The spectral gap from a supersymmetric partner

(a) On the line let W = −(3/2) tanh³x + 6 tanh x + 1/2 and H₋ = −d²/dx² + W² − W′. Bound the gap Δ above its ground state.
(b) As in (a), with W = −(3/2) tanh³x + 6 tanh x + 3/4.

Bounds are rounded outwards (lower ones down, upper ones up). Percentages come from the rounded numbers as printed.

(a) With Q = d/dx + W, H₋ = Q†Q annihilates the normalizable exp(−∫W). QQ† has the same spectrum without that zero, so Δ is the lowest level of H = QQ† = −d²/dx² + V, with V = W² + W′. Put t = tanh x ∈ (−1, 1), so that t′ = 1 − t² and V = 9t⁶/4 − 27t⁴/2 − 3t³/2 + 51t²/2 + 6t + 25/4, which tends to 16 on the left and 25 on the right.

The Bakry–Émery bound Δ ≥ inf 2W′ says nothing, as 2W′ = 9t⁴ − 21t² + 12 gets down to 0.

For real w(x), integrating ‖ψ′ + wψ‖² by parts gives H = A†A + U, with A = d/dx + w and U = V + w′ − w². As A†A ≥ 0, Δ ≥ inf U, and a number lies under U if the difference can be written with no negative term.

With w = at, U = 9t⁶/4 − 27t⁴/2 − 3t³/2 + (−a² − a + 51/2)t² + 6t + a + 25/4, and inf U is largest near a = 2.76. For w = 11t/4,
  w′ = 11/4 − 11t²/4 and w² = 121t²/16
  U = 9t⁶/4 − 27t⁴/2 − 3t³/2 + 243t²/16 + 6t + 9
  U − 167/20 = (t + 1/5)²[(t + 1)[(1 − t)[(t + 1)(63/20 − 9t/4) + 783/100] + 366/125] + 11/400] + (1/4)(t + 1/2)² + (567t/25000 + 94/3125) ≥ 0
so Δ ≥ 167/20 = 8.35.

With w = bt + a, U = 9t⁶/4 − 27t⁴/2 − 3t³/2 + (−b² − b + 51/2)t² + (6 − 2ab)t − a² + b + 25/4, and inf U is largest near a = 0.679 and b = 3.31. For w = 25t/8 + 1/2,
  w′ = 25/8 − 25t²/8 and w² = 625t²/64 + 25t/8 + 1/4
  U = 9t⁶/4 − 27t⁴/2 − 3t³/2 + 807t²/64 + 23t/8 + 73/8
  U − 71/8 = (t + 1/10)²[(t + 1)[(1 − t)[(t + 1)(27/10 − 9t/4) + 3393/400] + 741/1000] + 41/500] + (1/2)(t + 9/20)² + (1199t/100000 + 5739/200000) ≥ 0
so Δ ≥ 71/8 = 8.875.

No orthogonality is needed for an upper bound on the partner. Take ψ = φ = e^(−2x/3) sech⁴x, so that ψ′/φ = −4t − 2/3. Averaging over the normalized φ², (n + 8)⟨tⁿ⁺¹⟩ = n⟨tⁿ⁻¹⟩ − (4/3)⟨tⁿ⟩, so ⟨t⟩ = −1/6, ⟨t²⟩ = 11/81, ⟨t³⟩ = −25/486, ⟨t⁴⟩ = 347/8019 and ⟨t⁶⟩ = 4091/216513. Then
  kinetic = ⟨16t² + 16t/3 + 4/9⟩ = 176/81 − 8/9 + 4/9 = 140/81
  potential = ⟨9t⁶/4 − 27t⁴/2 − 3t³/2 + 51t²/2 + 6t + 25/4⟩ = 4091/96228 − 347/594 + 25/324 + 187/54 − 1 + 25/4 = 793733/96228
and Δ ≤ 140/81 + 793733/96228 < 9.977.

So 8.875 ≤ Δ ≤ 9.977, a gap of 11% of Δ itself. Numerically (uncertified) Δ ≈ 9.9644. On the same scale the lower bounds 8.350 and 8.875 miss it by 16% and 11%, and the upper by 0.13%.

(b) Put t = tanh x ∈ (−1, 1), so that t′ = 1 − t² and V = 9t⁶/4 − 27t⁴/2 − 9t³/4 + 51t²/2 + 9t + 105/16, which tends to 225/16 on the left and 441/16 on the right.

The Bakry–Émery bound Δ ≥ inf 2W′ says nothing, as 2W′ = 9t⁴ − 21t² + 12 gets down to 0.

With w = at, U = 9t⁶/4 − 27t⁴/2 − 9t³/4 + (−a² − a + 51/2)t² + 9t + a + 105/16, and inf U is largest near a = 2.50. For w = 7t/3,
  w′ = 7/3 − 7t²/3 and w² = 49t²/9
  U = 9t⁶/4 − 27t⁴/2 − 9t³/4 + 319t²/18 + 9t + 427/48
  U − 23/3 = (t + 1/4)²[(t + 1)[(1 − t)[(t + 1)(27/8 − 9t/4) + 477/64] + 207/64] + 2741/9216] + 2(t + 3/8)² + (877t/18432 + 7435/147456) ≥ 0
so Δ ≥ 23/3 > 7.666.

With w = bt + a, U = 9t⁶/4 − 27t⁴/2 − 9t³/4 + (−b² − b + 51/2)t² + (9 − 2ab)t − a² + b + 105/16, and inf U is largest near a = 0.952 and b = 3.26. For w = 10t/3 + 1,
  w′ = 10/3 − 10t²/3 and w² = 100t²/9 + 20t/3 + 1
  U = 9t⁶/4 − 27t⁴/2 − 9t³/4 + 199t²/18 + 7t/3 + 427/48
  U − 43/5 = (t + 1)[(1 − t)[(729/112)(t + 14/81)² + (9/4)t²(t + 1)(1 − t) + 279t²/112] + 1/12] + 13/720 ≥ 0
so Δ ≥ 43/5 = 8.6.

Take ψ = φ = e^(−x) sech⁴x, so that ψ′/φ = −4t − 1. Averaging over the normalized φ², (n + 8)⟨tⁿ⁺¹⟩ = n⟨tⁿ⁻¹⟩ − 2⟨tⁿ⟩, so ⟨t⟩ = −1/4, ⟨t²⟩ = 1/6, ⟨t³⟩ = −1/12, ⟨t⁴⟩ = 2/33 and ⟨t⁶⟩ = 25/858. Then
  kinetic = ⟨16t² + 8t + 1⟩ = 8/3 − 2 + 1 = 5/3
  potential = ⟨9t⁶/4 − 27t⁴/2 − 9t³/4 + 51t²/2 + 9t + 105/16⟩ = 75/1144 − 9/11 + 3/16 + 17/4 − 9/4 + 105/16 = 9149/1144
and Δ ≤ 5/3 + 9149/1144 = 33167/3432 < 9.665.

So 8.600 ≤ Δ ≤ 9.665, a gap of 11% of Δ itself. Numerically (uncertified) Δ ≈ 9.6401. On the same scale the lower bounds 7.666 and 8.600 miss it by 20% and 11%, and the upper by 0.26%.